How low can the lattice energy of rigid-ion SrY₂O₄ be, over all crystal structures?

Ions are modelled as classical hard spheres with central point charges: Sr²⁺ of radius 1.2 Å, Y³⁺ of radius 0.9 Å and O²⁻ of radius 1.4 Å. Two ions that don't overlap have the energy Z_i Z_j/r, with r in Å, so the unit is e²/(4πε₀ Å), about 14.4 eV. The radii only define a model, which needn't reproduce a real compound. Bound E₀, the infimum of the Ewald energy per formula unit over all periodic arrangements with the composition SrY₂O₄, at any density and with any cell.

Bounds are rounded outwards (lower ones down, upper ones up), and the separate crystals' energies up. Gaps come from the printed bounds, as does the final percentage saved, which is rounded up.

Onsager spreads each charge over its ion's surface. By Newton's theorem no pair energy changes, and the total with the self-energies Z²/(2R) is a nonnegative field energy. So E₀ ≥ −(4/1.2 + 18/0.9 + 16/1.4)/2 ≈ −(3.3333 + 20 + 11.4286)/2 ≥ −17.39. Shells of like sign may overlap, since that only lowers their repulsion. So the cations' shells can grow by δ if the anions' shrink by δ. The best δ solves 4/(1.2 + δ)² + 18/(0.9 + δ)² = 16/(1.4 − δ)², and δ = 0.32 gives E₀ ≥ −(4/1.52 + 18/1.22 + 16/1.08)/2 ≈ −(2.6316 + 14.7541 + 14.8148)/2 ≥ −16.11.

The contact distances are Sr–Sr 2.4, Sr–Y 2.1, Sr–O 2.6, Y–Y 1.8, Y–O 2.3, O–O 2.8, and the radius ratios are 0.86 and 0.64. Each structure type (or its antitype) below has its free parameters tuned within a range and is shrunk until ions touch. Only the nearest shells are listed.
type | O around Sr | O around Y | touching, to 0.5% | volume (Å³) | E, at most
spinel | 4 at 2.60, 12 at 4.27 | 6 at 2.30, 2 at 3.94 | Sr–O, Y–O | 128 | −13.443
K₂NiF₄ (c/a = 2.8) | 4 at 2.60, 2 at 2.77 | 1 at 2.30, 4 at 3.41 | Sr–O, Y–O | 197 | −10.929
The first is Fd-3m (origin choice 1) with a = 10.07, Sr at (0, 0, 0), Y at (5/8, 5/8, 5/8), O at (0.399, 0.399, 0.399). Separate crystals, SrO (CsCl type, −2.7118) + Y₂O₃ (corundum type, −10.8812), give −13.593, which is lower.
The spinel type lies 2.667 above the better smearing bound. No shells overlap in it, so all of that is field energy.

More generally, replace each pair energy by a smooth h_ij(r) that is no larger beyond contact. If the matrix of Fourier transforms ĥ_ij(k) is positive semidefinite, the sum of h over all pairs and self-pairs is a sum of squares over k, so E₀ ≥ −[h_SrSr(0) + 2h_YY(0) + 4h_OO(0)]/2. A semidefinite program takes h_ij as a Gaussian-smoothed pair energy plus a polynomial in r² times a Gaussian, and interval arithmetic verifies it. Its dual is the relaxed optimum, a set of neighbour shells (uncertified, and counted only above 0.02 neighbours) that no crystal need have. Gaps are relative to the best lattice energy found.
method | O touching Sr | O touching Y | h_SrSr(0), h_YY(0), h_OO(0) | lower bound | gap | seconds (per Gaussian width)
ionic radii | – | – | 3.333, 10.000, 2.857 | −17.39 | 28% | –
shifted radii | – | – | 2.632, 7.377, 3.704 | −16.11 | 19% | –
degree 3 | 5.85 | 11.2 | 2.485, 6.842, 3.291 | −14.67 | 7.9% | 1.4
degree 7 | 5.49 | 9.84 | 2.386, 6.643, 3.282 | −14.400 | 5.9% | 1.3
degree 15 | 5.46 | 9.72 | 2.3745, 6.6227, 3.2822 | −14.375 | 5.8% | 2.9
degree 23 | 5.46 | 9.72 | 2.3746, 6.6228, 3.2816 | −14.374 | 5.7% | 5.6
So −14.374 ≤ E₀ ≤ −13.593.

nearest shells | relaxed optimum | spinel type
Sr around Sr | 4.03 at 6.50, 9.77 at 8.53 | 4 at 4.36, 12 at 7.12
Y around Sr | 5.97 at 3.51, 5.04 at 4.87 | 12 at 4.18, 16 at 6.54
O around Sr | 5.46 at 2.60, 15.1 at 4.78 | 4 at 2.60, 12 at 4.27
Y around Y | 9.36 at 3.15, 9.14 at 4.52 | 6 at 3.56, 12 at 6.17
O around Y | 9.72 at 2.30, 27.9 at 4.42 | 6 at 2.30, 2 at 3.94
O around O | 9.65 at 2.83, 16.2 at 4.27 | 3 at 2.88, 6 at 3.59
Without the hard cores between like charges, the gap grows by less than a hundredth of itself.

So forming SrY₂O₄ from the separate crystals above can save at most 5.8% of their lattice energy.